Choosing moments to bound the energy of phthalimide in the Hubbard model

The molecule is C₈H₅NO₂, with the SMILES O=C1NC(=O)c2ccccc21. Its 11 heavy atoms, numbered in that order, have one π orbital each, and the 12 bonds are 1–2–3–4–5, 6–7–8–9–10–11, 2–11, 4–6 and 6–11. The Hamiltonian is H = −t Σ hᵢⱼ + Σ εᵢnᵢ + U Σ nᵢ↑nᵢ↓, where hᵢⱼ = Σσ (c†ᵢσ cⱼσ + h.c.) hops along a bond. Here t = 1 and U = 4, so energies are in units of t. The site energy εᵢ is −1 on oxygens 1 and 5, −3.5 on nitrogen 3, and 0 elsewhere.

E₀ is the lowest energy of this finite lattice model with 12 π electrons. Which of nine families of constraints raise a lower bound on it most?

Bounds are rounded outwards (lower ones down, upper ones up), and in the table of candidates, shares between 1.5% and 2% are rounded down. Unless stated otherwise, gaps and percentages come from the printed numbers.

The Hückel levels are −4.0868, −2.1472, −1.7746, −1.4888, −1 (twice), 0.1859, 0.7574, 1.3604, 1.4655 and 2.2283, so 12 free electrons close a shell below a gap of 1.1859, at a total of −22.99. With the interaction, the best determinant found, which breaks spin symmetry with |n↑ − n↓| up to 0.82, gives E₀ ≤ −10.339, and a Lanczos vector of spin 0 over 213,444 determinants gives E₀ ≤ −11.623. Their difference, 1.284, serves as the correlation energy.

A ground state makes the matrix ⟨A†B⟩ positive semidefinite for A, B in any list of operators, and has ⟨A†(Σnᵢ − 12)⟩ = 0, so the least ⟨H⟩ under these conditions is a lower bound. The first list has 1, cᵢσ, nᵢ, nᵢ↑nᵢ↓, cᵢ↑cᵢ↓, the spins Sᵢ and their adjoints. Averaging over spin rotations and the symmetry (1↔5, 2↔4, 6↔11, 7↔10, 8↔9) leaves 217 unknown moments, and the bound is −18.435. No state has the optimal moments found. They make atom 2 empty, single and double with probabilities p₀ = 0.000, p₁ = 1.000 and p₂ = 0.000, for which Cauchy–Schwarz limits √(⟨h₁₂⟩² + ⟨h₂₃⟩² + ⟨h₂,₁₁⟩²) to √(8p₁)(√p₀ + √p₂) = 0.00, yet they have √(1.708² + 0.569² + 0.824²) = 1.98.

At atom 2 the equations of motion are
  [c₂↑, H] = −c₁↑ − c₃↑ − c₁₁↑ + 4n₂↓c₂↑,
  [n₂↓c₂↑, H] = 4n₂↓c₂↑ − (n₂↓c₁↑ − S⁻₂c₁↓ + c†₁↓c₂↑c₂↓) − (n₂↓c₃↑ − S⁻₂c₃↓ + c†₃↓c₂↑c₂↓) − (n₂↓c₁₁↑ − S⁻₂c₁₁↓ + c†₁₁↓c₂↑c₂↓).
They suggest some of these nine candidates, each taken together with adjoints, spin-rotated images and i ↔ j:
- Hubbard operators: nᵢ↓cᵢ↑ on the 11 atoms
- hops: Σσ c†ᵢσ cⱼσ on the 12 bonds
- singlet pairs: cᵢ↑cⱼ↓ − cᵢ↓cⱼ↑ on the 12 bonds
- spin-dressed electrons: Sᶻᵢcⱼ↑ + S⁻ᵢcⱼ↓ on the 12 bonds
- charge-dressed electrons: nᵢcⱼ↑ on the 12 bonds
- spin twists: Sᵢ×Sⱼ on the 12 bonds
- assisted hops: Σσ (nᵢ,−σ − ½)c†ᵢσ cⱼσ on the 12 bonds
- distant spin dressings: Sᶻᵢcₖ↑ + S⁻ᵢcₖ↓ on the 17 pairs i, k two bonds apart
- three-site density matrices: ρ ⪰ 0 on the 17 connected triples

Each round tries every candidate left. The table gives the share of the remaining gap that it closes, and the best is kept. A row ends when its family is kept. Nothing tried in round 6 reaches 2%, so we stop there. Figures for sets whose bounds aren't printed use unrounded values.

candidate | round 1 | round 2 | round 3 | round 4 | round 5 | round 6
Hubbard operators | 88%
hops | 46% | 0% | 0.3% | 0.4% | 0.5% | 0.1%
singlet pairs | 48% | 0% | 0% | 0% | 0% | <0.1%
spin-dressed electrons | 0% | 53%
charge-dressed electrons | 60% | 20% | 7% | 7%
spin twists | 0% | 0% | 10% | 1% | 1% | 1.8%
assisted hops | 45% | 1% | 0.4% | 0.2% | 0.2% | <0.1%
distant spin dressings | 0% | 22% | 39%
three-site density matrices | 74% | 19% | 23% | 5% | 11%

round | added | moments | largest block | seconds for the kept set | E₀ ≥ | gap/correlation energy
1 | Hubbard operators | 302 | 12 | 0.2 | −12.468 | 66%
2 | spin-dressed electrons | 647 | 24 | 0.7 | −12.018 | 31%
3 | distant spin dressings | 1497 | 41 | 4.6 | −11.865 | 19%
4 | charge-dressed electrons | 2304 | 53 | 17 | −11.848 | 18%
5 | three-site density matrices | 2675 | 53 | 23 | −11.823 | 16%

The spin-dressed electrons work together with the Hubbard operators: they raise the bound by under 0.001 in round 1, but by 0.450 in round 2. Once the Hubbard operators are in, the gain from three-site density matrices falls from 5.017 to 0.160. Leaving one family out of the final set multiplies its gap by 3.2 (Hubbard operators), 1.85 (spin-dressed electrons), 1.37 (distant spin dressings), 1.15 (charge-dressed electrons) and 1.13 (three-site density matrices).

Here are some uncertified moments of the optima found, beside the symmetry-averaged trial state's. Spin correlations are left out where the energy needn't fix them yet.

moment | round 1 | round 2 | round 5 | trial state
⟨n₁⟩ | 1.102 | 1.116 | 1.122 | 1.129
⟨n₂⟩ | 0.986 | 0.973 | 0.966 | 0.962
⟨n₃⟩ | 1.800 | 1.807 | 1.811 | 1.822
⟨n₆⟩ | 1.012 | 1.005 | 1.005 | 1.002
⟨n₇⟩ | 1.000 | 1.001 | 1.000 | 0.998
⟨n₁↑n₁↓⟩ | 0.133 | 0.150 | 0.159 | 0.168
⟨n₂↑n₂↓⟩ | 0.112 | 0.114 | 0.111 | 0.110
⟨n₃↑n₃↓⟩ | 0.802 | 0.809 | 0.814 | 0.825
⟨n₆↑n₆↓⟩ | 0.114 | 0.122 | 0.129 | 0.132
⟨n₇↑n₇↓⟩ | 0.090 | 0.101 | 0.106 | 0.111
⟨h₁₂⟩ | 1.231 | 1.256 | 1.273 | 1.329
⟨h₂₃⟩ | 0.663 | 0.642 | 0.632 | 0.612
⟨h₂,₁₁⟩ | 0.835 | 0.775 | 0.733 | 0.660
⟨h₆₇⟩ | 0.975 | 0.987 | 0.999 | 0.998
⟨h₆,₁₁⟩ | 0.898 | 0.916 | 0.948 | 0.973
⟨S₁·S₂⟩ | – | −0.446 | −0.444 | −0.471
⟨S₂·S₃⟩ | – | −0.044 | −0.044 | −0.040
⟨S₂·S₁₁⟩ | – | −0.218 | −0.146 | −0.115
⟨S₆·S₇⟩ | – | −0.337 | −0.290 | −0.281

The mean occupations per one-electron orbital, each rounded on its own, are:

level | round 1 | round 2 | round 5 | trial state
−4.0868 | 1.985 | 1.969 | 1.968 | 1.970
−2.1472 | 1.902 | 1.885 | 1.864 | 1.868
−1.7746 | 1.804 | 1.767 | 1.762 | 1.765
−1.4888 | 1.702 | 1.762 | 1.768 | 1.772
−1.0000 | 1.591 | 1.634 | 1.669 | 1.674
0.1859 | 0.617 | 0.524 | 0.473 | 0.427
0.7574 | 0.358 | 0.319 | 0.304 | 0.302
1.3604 | 0.196 | 0.206 | 0.202 | 0.213
1.4655 | 0.165 | 0.176 | 0.184 | 0.201
2.2283 | 0.089 | 0.124 | 0.136 | 0.135

With the multipliers checked in interval arithmetic, the families kept give −11.823 ≤ E₀ ≤ −11.623.